Ten s and d bosons between the U(5), O(6) and SU(3) limits: the lowest L = 0 level

In the interacting boson model of a nucleus, ten bosons occupy one s and five d states. With n_d the number of d bosons, d̃_m = (−1)^m d_(−m) and T_k = [d† × d̃] coupled to rank k,
H = 80 n_d − Q·Q + 2 T₄·T₄, Q = d†s + s†d̃ − 0.4 (√7/2) T₂,
in units of the quadrupole strength. Bound E, the lowest energy with angular momentum L = 0.

After allowing for any numerical error, bounds are rounded outwards (lower ones down, upper ones up), and gaps come from the printed numbers. In the pair matrices, diagonal elements are rounded down, and the others away from zero.

Q = 0.6 Q′ + 0.4 Q″ mixes generators of O(6) and SU(3), so Q·Q = 0.6 Q′·Q′ + 0.4 Q″·Q″ − 0.42 T₂·T₂. In the labels σ of O(6) and τ of O(5), Q′·Q′ = σ(σ + 4) − τ(τ + 3), while Q″·Q″ = C/2 − 3L(L + 1)/8 with the SU(3) Casimir C = λ² + μ² + λμ + 3λ + 3μ, and T₂·T₂ = [4n_d(n_d + 5) − 4τ(τ + 3) + L(L + 1)]/14. Also T₄·T₄ = 18n_d(n_d + 5)/35 − [3τ(τ + 3) + L(L + 1)]/14. So at L = 0, H = f − 0.6 σ(σ + 4) − 0.2 C, with f = (3001/35) n_d + (201/175) n_d² + (9/175) τ(τ + 3), and E is at least the sum of the parts' minima. This L allows τ = 0, 3, 6, 9 with n_d = τ, τ + 2, …, and f is least at n_d = 0, τ = 0. With σ ≤ 10 and C ≤ 20·23 (at λ = 20, μ = 0), E ≥ 0 − 84 − 92 ≥ −176.00. The first two parts both conserve τ, and together are tridiagonal in n_d, since σ(σ + 4) = 10·14 − P†P with P = d̃·d̃ − s². At τ = 0 the diagonal is (−30, 131.68, 54626/175, 89496/175, 127654/175, 6764/7) and the off-diagonal −0.6·(√900, √1568, √1620, √1056, √260), with no eigenvalue below −32.00. Next, τ = 3 has none below 207.94, τ = 6 none below 481.11 and τ = 9 none below 786.27. So E ≥ −32.00 − 92 ≥ −124.00.

H is also a sum over 45 pairs, once one-body terms are shared among 9 partners. On the pair states (s², d²) of spin 0, (sd, d²) of spin 2 and d² of spin 4, the pair Hamiltonian, rounded so that its lowest eigenvalues can only fall, is [−1.1112, −4.4722; −4.4722, 24.9333], [6.5911, 1.4967; 1.4967, 20.4704] and 18.1904, with lowest eigenvalues ≥ −1.8578, 6.4315 and 18.1904. So E ≥ 45·(−1.8578) ≥ −83.61. Fixing ⟨L·L⟩ = 0 gives −68.38. That optimum is no state, since its unrounded moments give ⟨T₃·T₃⟩ ≈ −0.70.

Squares of one-body operators can't be negative, so they can be subtracted from H first, as can any multiple of L·L, which vanishes in this sector. The best choice, rounded, is O₁†·O₁ + 5.19 T₃·T₃ + 1.665 L·L, with O₁ = −0.27 d†s + 2.28 s†d̃ + 0.25 (√7/2) T₂. The pair matrices become [−1.1922, −1.7191; −1.7191, 54.2124], [−1.2278, 0.5566; 0.5566, 17.1891] and −1.2442, with lowest eigenvalues ≥ −1.2455, −1.2447 and −1.2442. So E ≥ 45·(−1.2455) ≥ −56.05. Unrounded, the bound is −56.05. Reoptimized, it falls to −61.84 without the squares of rank 2, while any other one kind can be left out to these digits.

The lowest L = 0 states of the three symmetry limits, and diagonalization (203 states), give upper bounds. The relaxations' moments are uncertified.
source | bound on E | ⟨n_d⟩ | ⟨n_d²⟩ | ⟨Q·Q⟩ | ⟨T₄·T₄⟩
U(5) vibrator | ≤ −49.99 | 0 | 0 | 50.00 | 0
O(6) γ-soft rotor | ≤ 225.31 | 4.09 | 19.64 | 143.21 | 20.62
SU(3) rotor | ≤ 422.21 | 6.32 | 42.35 | 154.01 | 35.47
diagonalization | ≤ −56.00 | 0.08 | 0.16 | 62.95 | 0.29
with squares (30 ms) | ≥ −56.05 | 0.08 | 0.17 | 63.12 | 0.29
pairs and L·L (20 ms) | ≥ −68.38 | 0.18 | 1.76 | 85.73 | 1.65
So −56.05 ≤ E ≤ −56.00. Relative to the quadrupole energy 62.95, the gaps are 191% for the separate Casimirs, 108% for the tridiagonal bound, 20% for pairs with ⟨L·L⟩ fixed and 0.079% with squares.

Two lower bounds and the upper bound, for even L up to 8:
L | tridiagonal | with squares | E ≤
0 | −124.00 | −56.05 | −56.00
2 | −47.60 | −44.39 | 12.73
4 | 32.93 | −17.14 | 85.83
6 | 117.50 | 26.02 | 163.22
8 | 206.05 | 86.56 | 244.82
E(2) − E(0) lies between 11.61 and 68.78, and the ratio [E(4) − E(0)]/[E(2) − E(0)] between 1.29 and 12.22.